Slicing a valley into transverse oscillators

(a) A particle in two dimensions has H = −∇² + V with V = x⁴/2 − x²/2 + (y − x/2)² (ħ²/2m = 1). E₀ is its lowest energy. Bound E₀ from below by solving for y at fixed x, and from above by a trial state.
(b) As in (a), with V = 2x⁴ − x²/2 + (y − x/2)².
(c) As in (a), with V = 3x⁴ − x²/2 + (y − x/2)².

Bounds are rounded outwards (lower ones down, upper ones up). Gaps and percentages come from the rounded numbers as printed.

(a) At fixed x the y oscillator has energy at least 1. So E₀ is at least the lowest level of a particle on the line, for which now V = x⁴/2 − x²/2 + 1. Its ground state is even, so work on x > 0. For real W(x), integrating ‖ψ′ + Wψ‖² by parts gives H = A†A + U, with A = d/dx + W and U = V + W′ − W² (W(0) = 0 leaves no boundary term). As A†A ≥ 0, E₀ ≥ inf U, and a number lies under U if the difference can be written with no negative term.

With W = ax, U = x⁴/2 − (a² + 1/2)x² + a + 1, and inf U is largest near a = 0.590. For W = x/2,
  W′ = 1/2 and W² = x²/4
  U = x⁴/2 − 3x²/4 + 3/2
  U − 39/32 = x⁴/2 − 3x²/4 + 9/32 = (1/2)(x² − 3/4)² ≥ 0
so E₀ ≥ 39/32 > 1.218.

With W = bx² + ax, U = (1/2 − b²)x⁴ − 2abx³ − (a² + 1/2)x² + 2bx + a + 1, and inf U is largest near a = 0.477 and b = 0.328. For W = 3x²/10 + x/2,
  W′ = 3x/5 + 1/2 and W² = 9x⁴/100 + 3x³/10 + x²/4
  U = 41x⁴/100 − 3x³/10 − 3x²/4 + 3x/5 + 3/2
  U − 36/25 = 41x⁴/100 − 3x³/10 − 3x²/4 + 3x/5 + 3/50 = x(x − 11/10)²(41x/100 + 301/500) + (783/10000)(x − 5/6)² + 13x/6250 + 9/1600 ≥ 0
so E₀ ≥ 36/25 = 1.44.

Upper bound, in the plane. Under ψ², let x and y − κx/2 be independent Gaussians with variances α and β, and means 0. The Gaussian has ⟨H⟩ = 1/(4α) + 1/(4β) + κ²/(16β) + 3α²/2 − α/2 + β + α(1 − κ)²/4, and α = 1/2, β = 1/2 and κ = 1/2 give E₀ ≤ 1/2 + 1/2 + 1/32 + 1/8 + 1/2 + 1/32 = 27/16 < 1.688.

So 1.440 ≤ E₀ ≤ 1.688, a gap of 14% of the zero-point energy (1.78). Numerically (uncertified) E₀ ≈ 1.6577. On the same scale the lower bounds 1.218 and 1.440 miss it by 25% and 12%, and the upper by 1.7%. The problem on the line has its level near 1.5939, so slicing causes 29% of the best lower bound's miss.

(b) At fixed x the y oscillator has energy at least 1. So E₀ is at least the lowest level of a particle on the line, for which now V = 2x⁴ − x²/2 + 1.

With W = ax, U = 2x⁴ − (a² + 1/2)x² + a + 1, and inf U is largest near a = 1.13. For W = x,
  W′ = 1 and W² = x²
  U = 2x⁴ − 3x²/2 + 2
  U − 55/32 = 2x⁴ − 3x²/2 + 9/32 = 2(x² − 3/8)² ≥ 0
so E₀ ≥ 55/32 > 1.718.

With W = bx² + ax, U = (2 − b²)x⁴ − 2abx³ − (a² + 1/2)x² + 2bx + a + 1, and inf U is largest near a = 1.03 and b = 0.554. For W = x²/2 + x,
  W′ = x + 1 and W² = x⁴/4 + x³ + x²
  U = 7x⁴/4 − x³ − 3x²/2 + x + 2
  U − 2 = 7x⁴/4 − x³ − 3x²/2 + x = x(x − 2/3)²(7x/4 + 1/3) + x(x − 11/12)² + 5x/432 ≥ 0
so E₀ ≥ 2.

Upper bound, in the plane. The Gaussian has ⟨H⟩ = 1/(4α) + 1/(4β) + κ²/(16β) + 6α² − α/2 + β + α(1 − κ)²/4, and α = 3/10, β = 1/2 and κ = 2/5 give E₀ ≤ 5/6 + 1/2 + 1/50 + 39/100 + 1/2 + 27/1000 = 6811/3000 < 2.271.

So 2.000 ≤ E₀ ≤ 2.271, a gap of 12% of the zero-point energy (2.27). Numerically (uncertified) E₀ ≈ 2.2348. On the same scale the lower bounds 1.718 and 2.000 miss it by 23% and 10%, and the upper by 1.6%. The problem on the line has its level near 2.1878, so slicing causes 20% of the best lower bound's miss.

(c) At fixed x the y oscillator has energy at least 1. So E₀ is at least the lowest level of a particle on the line, for which now V = 3x⁴ − x²/2 + 1.

With W = ax, U = 3x⁴ − (a² + 1/2)x² + a + 1, and inf U is largest near a = 1.33. For W = 3x/2,
  W′ = 3/2 and W² = 9x²/4
  U = 3x⁴ − 11x²/4 + 5/2
  U − 11/6 = 3x⁴ − 11x²/4 + 2/3 = 3(x² − 11/24)² + 7/192 ≥ 0
so E₀ ≥ 11/6 > 1.833.

With W = bx² + ax, U = (3 − b²)x⁴ − 2abx³ − (a² + 1/2)x² + 2bx + a + 1, and inf U is largest near a = 1.22 and b = 0.661. For W = 3x²/5 + 6x/5,
  W′ = 6x/5 + 6/5 and W² = 9x⁴/25 + 36x³/25 + 36x²/25
  U = 66x⁴/25 − 36x³/25 − 97x²/50 + 6x/5 + 11/5
  U − 11/5 = 66x⁴/25 − 36x³/25 − 97x²/50 + 6x/5 = (66/25)x²(x − 2/3)² + (52/25)x(x − 3/4)² + x²/150 + 3x/100 ≥ 0
so E₀ ≥ 11/5 = 2.2.

Upper bound, in the plane. The Gaussian has ⟨H⟩ = 1/(4α) + 1/(4β) + κ²/(16β) + 9α² − α/2 + β + α(1 − κ)²/4, and α = 1/4, β = 1/2 and κ = 1/2 give E₀ ≤ 1 + 1/2 + 1/32 + 7/16 + 1/2 + 1/64 = 159/64 < 2.485.

So 2.200 ≤ E₀ ≤ 2.485, a gap of 12% of the zero-point energy (2.46). Numerically (uncertified) E₀ ≈ 2.4436. On the same scale the lower bounds 1.833 and 2.200 miss it by 25% and 9.9%, and the upper by 1.7%. The problem on the line has its level near 2.4008, so slicing causes 18% of the best lower bound's miss.